A one-dimensional cluster A₃BC with contact forces

The real line holds three bosons A of mass 1, one particle B of mass 2 and a fixed centre C. H = Σpᵢ²/2mᵢ + Σgᵢⱼδ(xᵢ − xⱼ) over ten pairs (ħ = 1), where g(AA) = −1, g(AB) = −3, g(AC) = −1 and g(BC) = −2. Is A₃BC stable, and where is the bottom E of its spectrum?

Decimal bounds, including those on the margin of stability, are rounded outwards (lower ones down, upper ones up). Percentages come from the printed bounds.

A pair of reduced mass μ has the cusp exp(−κ|x|), with κ = −μg: κ(AA) = 1 × 1/2 = 1/2, κ(AB) = 3 × 2/3 = 2, κ(AC) = 1 × 1 = 1 and κ(BC) = 2 × 2 = 4. So A₂ is bound at −½ × 1/2 × 1 = −1/4, AB is bound at −½ × 2 × 3 = −3, AC is bound at −½ × 1 × 1 = −1/2 and BC is bound at −½ × 4 × 2 = −4.

Share each particle's kinetic energy equally among its attractive pairs (four for A, four for B), which then have reduced masses μ(AA) = 2, μ(AB) = 8/3, μ(AC) = 4 and μ(BC) = 8. That gives E ≥ −Σμg²/2 = −61.

Barta: E is at least the least Hψ/ψ of any positive ψ. The product ψ of the ten cusps cancels every δ, and decays in each gap at the rate a = Σκ of the pairs spanning it. With vᵢ = −∂ᵢ ln ψ/mᵢ, the ten orderings up to reflection have
ordering | a | v | Hψ/ψ = −Σ½mv² | probability
AAABC | 4, 7, 9, 7 | −4, −3, −2, 1, 0 | −31/2 | 20/187
AAACB | 4, 7, 9, 10 | −4, −3, −2, 0, 5 | −79/2 | 14/187
AABAC | 4, 7, 9, 7 | −4, −3, −1, 2, 0 | −31/2 | 20/187
AABCA | 4, 7, 9, 4 | −4, −3, −1, 0, 4 | −43/2 | 35/187
AACAB | 4, 7, 10, 10 | −4, −3, 0, 0, 5 | −75/2 | 63/935
AACBA | 4, 7, 10, 4 | −4, −3, 0, 3, 4 | −59/2 | 63/374
ABAAC | 4, 10, 9, 7 | −4, −3, 1, 2, 0 | −39/2 | 14/187
ABACA | 4, 10, 9, 4 | −4, −3, 1, 0, 4 | −51/2 | 49/374
ACAAB | 4, 9, 10, 10 | −4, 0, −1, 0, 5 | −67/2 | 49/935
BAAAC | 10, 10, 9, 7 | −5, 0, 1, 2, 0 | −55/2 | 28/935
The least value, in AAACB, proves E ≥ −79/2 = −39.5000. The probabilities go as 1/Πa, and averaging gives E ≤ −2769/110 ≤ −25.1727.

The v need not be a gradient. Squaring ∂ᵢ + mᵢvᵢ proves E ≥ −max Σ½mv² whenever the separation speeds of two neighbours, before and after their exchange, add up to at least −2g: 2 for AA, 6 for AB, 2 for AC and 4 for BC. The centre C keeps v = 0. The optimum rounds to this, with v reversed and negated in mirror images.
ordering | v | Σ½mv²
AAABC | −5.11, −4.11, −3.11, −0.46, 0 | 26.54975
AAACB | −3.95, −2.95, −1.95, 0, 3.54 | 26.58535
AABAC | −5.17, −4.17, −1.83, 1.52, 0 | 26.563
AABCA | −4.73, −3.73, −1.49, 0, 3.52 | 26.5582
AACAB | −3.48, −2.48, 0, 0.05, 4.18 | 26.60405
AACBA | −3.74, −2.74, 0, 2.51, 4.38 | 26.6399
ABAAC | −5.32, −3.42, 0.24, 1.24, 0 | 26.6452
ABACA | −4.88, −3.02, 0.74, 0, 3.24 | 26.5502
ACAAB | −3.04, 0, −0.48, 0.52, 4.66 | 26.5868
BAAAC | −5.06, −0.96, 0.04, 1.04, 0 | 26.606
In AACBA, for instance, AA has 2 × 1 = 2, AC has 2.74 − 0.74 = 2 with ACABA, CB has 2.51 + 1.49 = 4 with AABCA and BA has 1.87 + 4.13 = 6 with AACAB. Hence E ≥ −26.6452.

For an upper bound, let the rate in a gap depend freely on the two groups that it separates: a = 4.1 for A–A₂BC, 9.1 for B–A₃C, 9 for C–A₃B, 7.3 for A₂–ABC, 10 for AB–A₂C, 10 for AC–A₂B and 9.5 for BC–A₃.
ordering | probability, rounded to sum to 1 | v | Σ½mv² | contacts Σga
AAABC | 0.0888 | −4.1, −3.2, −2.2, 0.25, 0 | 16.01 | −4.1 − 7.3 − 28.5 − 18 = −57.9
AAACB | 0.0878 | −4.1, −3.2, −2.2, 0, 4.55 | 36.65 | −4.1 − 7.3 − 9.5 − 18.2 = −39.1
AABAC | 0.0844 | −4.1, −3.2, −1.35, 1, 0 | 15.85 | −4.1 − 21.9 − 30 − 9 = −65
AABCA | 0.1851 | −4.1, −3.2, −1.35, 0, 4.1 | 23.75 | −4.1 − 21.9 − 20 − 4.1 = −50.1
AACAB | 0.0834 | −4.1, −3.2, 0, 0.9, 4.55 | 34.63 | −4.1 − 7.3 − 10 − 27.3 = −48.7
AACBA | 0.1851 | −4.1, −3.2, 0, 2.95, 4.1 | 30.63 | −4.1 − 7.3 − 20 − 12.3 = −43.7
ABAAC | 0.0616 | −4.1, −2.95, 0, 1, 0 | 17.61 | −12.3 − 30 − 10 − 9 = −61.3
ABACA | 0.1352 | −4.1, −2.95, 0, 0, 4.1 | 25.51 | −12.3 − 30 − 10 − 4.1 = −56.4
ACAAB | 0.0609 | −4.1, 0, 0, 0.9, 4.55 | 29.51 | −4.1 − 10 − 10 − 27.3 = −51.4
BAAAC | 0.0277 | −4.55, −0.9, 0, 1, 0 | 21.61 | −27.3 − 10 − 10 − 9 = −56.3
The unrounded entries give E ≤ −25.7113, and sums of 3, 8 and 24 such functions, with identical particles told apart and then symmetrized, give −25.8551, −26.0183 and −26.1405 (3.6 s).

Against E ≤ −26.1405, relative gaps are 133% for shared kinetic energy, 51% for Barta and 1.7% for the unrounded v, whose bound is −26.5895 (20 ms). Uncertified, the optimum's multipliers (and the trial state) give probability 0.216 (0.200) to AACBA, 0.178 (0.184) to AABCA and 0.138 (0.136) to ABACA, the trial state's three likeliest orderings, while ⟨δ⟩ is 2.00 (2.00) for AA, 3.04 (2.97) for AB, 2.88 (2.90) for AC and 5.59 (5.39) for BC.

The same bound on the fragments gives thresholds of at least −17.0548 for A + A₂BC, at least −13.4274 for C + A₃B, at least −9.8591 for A₂ + ABC, at least −7.8960 for AC + A₂B, −5 for BC + A₃, at least −4.6900 for AB + A₂C and at least −3.8248 for B + A₃C. So A₃BC is stable, by at least 9.0857, or about 35% of |E|.